Ising model on the Shastry–Sutherland lattice, with J₁, J₂, J₄ and h

The infinite Shastry–Sutherland lattice has sites (1,−2), (−2,−1), (2,1), (−1,2), repeated with periods (6,0) and (0,6), with metric R² = x² + y². Each site has a spin σ = ±1, and H = Σ J σᵢσⱼ − Σ h σᵢ, counting each pair once, with couplings labelled by symmetry class.

class | R² | example | pairs per site
1 | 8 | (4,−1) to (2,1) | 1/2
2 | 10 | (2,1) to (−1,2) | 2
4 | 32 | (1,−2) to (5,2) | 1/2

Bound the ground-state energy per site, E₀, for (J₁, J₂, J₄, h) = (3, 1, 1, 6), (4, 2, −1, 3), (−3, 1, 1, 4), (5, −1, 1, 1), (4, 3, 1, 1), (−6, −2, 6, 1), (5, −1, −1, 1) and (3, −2, −1, 2).

With spatial averages M = ⟨σ⟩ and C = ⟨σᵢσⱼ⟩, the energy per site is E = (1/2)J₁C₁ + 2J₂C₂ + (1/2)J₄C₄ − hM. An inequality that holds in every state of a small cluster can be averaged over all the cluster's symmetry images. That makes it a linear constraint on these moments in any configuration, periodic or not. Below, a, b, c, … are the values on a cluster's sites, in order, and brackets give the classes of their pairs. Each step adds a constraint that the last optimum violates, and minimizes E again. The steps were picked from a wider search, with the final certificate known.

For (3, 1, 1, 6), E = −6M + (3/2)C₁ + 2C₂ + (1/2)C₄. Term by term, E ≥ −10 at the moments (M, C₁, C₂, C₄) = (1, −1, −1, −1).
On the pair a (2,1), b (−1,2) [in class 2], L₁ = ⟨(1−a)(1−b)⟩ = 1 − 2M + C₂ ≥ 0. It was −2 at the last optimum; now linear programming gives E ≥ −6 at (1, −1, 1, −1).
On (4,−1), (2,1) [in class 1], L₂ = ⟨(1−a)(1−b)⟩ = 1 − 2M + C₁ ≥ 0. It was −2; now E ≥ −4 at (0, −1, −1, −1).
On the triangle a (2,1), b (−1,2), c (1,4) [bc in class 1; ab, ac in 2], ⟨(a+b+c)²⟩ = 3 + 2C₁ + 4C₂ ≥ 1, as the sum is odd, so L₃ = 1 + C₁ + 2C₂ ≥ 0. It was −2; now E ≥ −11/3 at (1/3, −1/3, −1/3, −1).
On (1,−2), (5,2) [in class 4], L₄ = ⟨(1−a)(1−b)⟩ = 1 − 2M + C₄ ≥ 0. It was −2/3; now E ≥ −10/3 at (1/3, −1/3, −1/3, −1/3).
On the rhombus a (1,−2), b (4,−1), c (2,1), d (5,2) [bc in 1; ab, ac, bd, cd in 2; ad in 4], ⟨(a+b+c+d−1)²⟩ = 5 − 8M + 2C₁ + 8C₂ + 2C₄ ≥ 1, so L₅ = 2 − 4M + C₁ + 4C₂ + C₄ ≥ 0. It was −4/3; now E ≥ −3 at (1/2, 0, 0, 0).
The certificate is E + 3 = L₁ + (5/4)L₂ + (1/4)L₄ + (1/4)L₅, in which no term is negative. From above, a search of periodic cells suggests σ = −1 only where x + y ≡ 2 mod 3 (4-site cell). Per cell 1 of 2, 4 of 8 and 1 of 2 pairs are antiparallel, which matches the optimum, so E₀ = −3.
Relative to the ordering energy (a uniformly random configuration’s energy minus this one’s), 3, the gap went 233%, 100%, 33%, 22%, 11%, 0, and dropping one constraint reopens it to 33% (L₁), 67% (L₂), 11% (L₄) or 11% (L₅). For general couplings the multipliers are (h − J₁ − J₄)/2 on L₁, (3J₁ − 4J₂ − J₄ + h)/8 on L₂, (3J₄ + h − J₁ − 4J₂)/8 on L₄ and (J₁ + 4J₂ + J₄ − h)/8 on L₅. Varying h alone, the proof holds for 4 ≤ h ≤ 8. Below 4 the structure is beaten by σ = −1 only where y ≡ 1 mod 3 (4-site cell), with moments (0, −1, 0, −1). Above 8 it is beaten by σ = +1 everywhere, with moments (1, 1, 1, 1).

For (4, 2, −1, 3), E = −3M + 2C₁ + 4C₂ − (1/2)C₄. With L₁ to L₅, E ≥ −7/2 at (1/3, −1/3, −1/3, 1).
The certificate is E + 7/2 = L₁ + (1/2)L₂ + (3/2)L₃ + (1/2)(1 − C₄). Take σ = −1 only where y ≡ 1, 5 mod 9 (12-site cell). Per cell 4 of 6, 16 of 24 and 0 of 6 pairs are antiparallel, which matches the optimum, so E₀ = −7/2.
Relative to the ordering energy, 7/2, dropping one constraint reopens the gap to 14% (L₂) or 43% (L₃). Dropping just L₁ costs nothing. For general couplings the multipliers are (2J₂ + h − J₁)/3 on L₁, (2J₁ − 4J₂ + h)/6 on L₂, (J₁ + 4J₂ − h)/6 on L₃ and −J₄/2 on (1 − C₄). Varying h alone, the proof holds for 0 ≤ h ≤ 12. Above 12 the structure is beaten by σ = +1 everywhere, with moments (1, 1, 1, 1).

For (−3, 1, 1, 4), E = −4M − (3/2)C₁ + 2C₂ + (1/2)C₄. With L₁ to L₅, E ≥ −11/3 at (1/3, 1, −1/3, −1/3).
The certificate is E + 11/3 = (4/3)L₁ + (1/3)L₄ + (1/6)L₅ + (5/3)(1 − C₁). Take σ = −1 only where y ≡ 1, 8 mod 9 (12-site cell). Per cell 0 of 6, 16 of 24 and 4 of 6 pairs are antiparallel, which matches the optimum, so E₀ = −11/3.
Relative to the ordering energy, 11/3, dropping one constraint reopens the gap to 36% (L₁), 9.1% (L₄) or 9.1% (L₅). As C₂ = −1/3 − (1/3)L₁ − (1/3)L₄ + (1/3)L₅ + (1/3)(1 − C₁), any configuration within ε of E₀ has −1/3 − ε ≤ C₂ ≤ −1/3 + 2ε.

For (5, −1, 1, 1), E = −M + (5/2)C₁ − 2C₂ + (1/2)C₄. With L₁ to L₅, E ≥ −5 at (0, −1, 1, −1).
On the sites of L₃, (b+c−a)² ≥ 1 gives L₆ = 1 + C₁ − 2C₂ ≥ 0. It was −2; now E ≥ −3 at (0, −1, 0, −1).
The certificate is E + 3 = (1/2)L₂ + L₆ + (1 + C₁) + (1/2)(1 + C₄). Take σ = −1 only where y ≡ 1 mod 3 (4-site cell). Per cell 2 of 2, 4 of 8 and 2 of 2 pairs are antiparallel, which matches the optimum, so E₀ = −3.
Relative to the ordering energy, 3, the gap went 67%, 0, and dropping one constraint reopens it to 67% (L₆). Dropping just L₂ costs nothing. As M = −(1/2)L₂ + (1/2)(1 + C₁), any configuration within ε of E₀ has −ε ≤ M ≤ (1/2)ε.

For (4, 3, 1, 1), E = −M + 2C₁ + 6C₂ + (1/2)C₄. With L₁ to L₆, E ≥ −4 at (−1/2, 1, −1, −1).
On (1,−2), (2,1), (5,2) [ab, bc in 2; ac in 4], (a+b+c)² ≥ 1 gives L₇ = 1 + 2C₂ + C₄ ≥ 0. It was −2; now E ≥ −7/2 at (0, 1, −1, 1).
The certificate is E + 7/2 = (7/4)L₃ + (1/4)L₅ + (1/4)L₇ + (1 + C₂). Take σ = −1 only where x ≡ 1 mod 2 (4-site cell). Per cell 0 of 2, 8 of 8 and 0 of 2 pairs are antiparallel, which matches the optimum, so E₀ = −7/2.
Relative to the ordering energy, 7/2, the gap went 14%, 0, and dropping one constraint reopens it to 100% (L₃) or 14% (L₇). Dropping just L₅ costs nothing. For general couplings the multipliers are (2J₁ − h)/4 on L₃, h/4 on L₅, (2J₄ − h)/4 on L₇ and 2J₂ − J₁ − J₄ on (1 + C₂). Varying J₄ alone, the proof holds for 1/2 ≤ J₄ ≤ 2. Above 2 the structure is beaten by σ = −1 only where y ≡ 1 mod 3 (4-site cell), with moments (0, −1, 0, −1).

For (−6, −2, 6, 1), E = −M − 3C₁ − 4C₂ + 3C₄. With L₁ to L₇, E ≥ −10 at (0, 1, 1, −1).
On the sites of L₇, (a−b+c)² ≥ 1 gives L₈ = 1 − 2C₂ + C₄ ≥ 0. It was −2; now E ≥ −6 at (0, 1, 0, −1).
The certificate is E + 6 = (1/2)L₄ + 2L₈ + 3(1 − C₁) + (1/2)(1 + C₄). Take σ = −1 only where y ≡ 1, 8, 10, 11 mod 12 (8-site cell). Per cell 0 of 4, 8 of 16 and 4 of 4 pairs are antiparallel, which matches the optimum, so E₀ = −6.
Relative to the ordering energy, 6, the gap went 67%, 0, and dropping one constraint reopens it to 8.3% (L₄) or 67% (L₈). The simpler choice of σ = +1 everywhere has moments (1, 1, 1, 1), so the certificate's nonzero term is 1 + C₄ = 2, and it lies (1/2)·2 = 1 above the lower bound.

For (5, −1, −1, 1), E = −M + (5/2)C₁ − 2C₂ − (1/2)C₄. With L₁ to L₈, E ≥ −3 at (0, −1, 0, 1).
The certificate is E + 3 = (1/2)L₂ + L₆ + (1 + C₁) + (1/2)(1 − C₄). Take σ = −1 only where y ≡ 0, 3 mod 4 (8-site cell). Per cell 4 of 4, 8 of 16 and 0 of 4 pairs are antiparallel, which matches the optimum, so E₀ = −3.
Relative to the ordering energy, 3, dropping one constraint reopens the gap to 17% (L₂) or 67% (L₆). The simpler choice of σ = −1 only where y ≡ 1 mod 3 (4-site cell) has moments (0, −1, 0, −1), so the certificate's nonzero term is 1 − C₄ = 2, and it lies (1/2)·2 = 1 above the lower bound.

For (3, −2, −1, 2), E = −2M + (3/2)C₁ − 4C₂ − (1/2)C₄. With L₁ to L₈, E ≥ −5 at (1, 1, 1, 1).
The certificate is E + 5 = L₂ + (1/2)L₆ + 3(1 − C₂) + (1/2)(1 − C₄). Take σ = +1 everywhere. Per cell 0 of 2, 0 of 8 and 0 of 2 pairs are antiparallel, which matches the optimum, so E₀ = −5.
Relative to the ordering energy, 5, dropping one constraint reopens the gap to 20% (L₆). Dropping just L₂ costs nothing. As M = 1 − (1/2)L₂ + (1/2)L₆ − (1 − C₂), and M ≤ 1 always, any configuration within ε of E₀ has 1 − (1/2)ε ≤ M ≤ 1.

The searches whose results were kept took 0.4 s.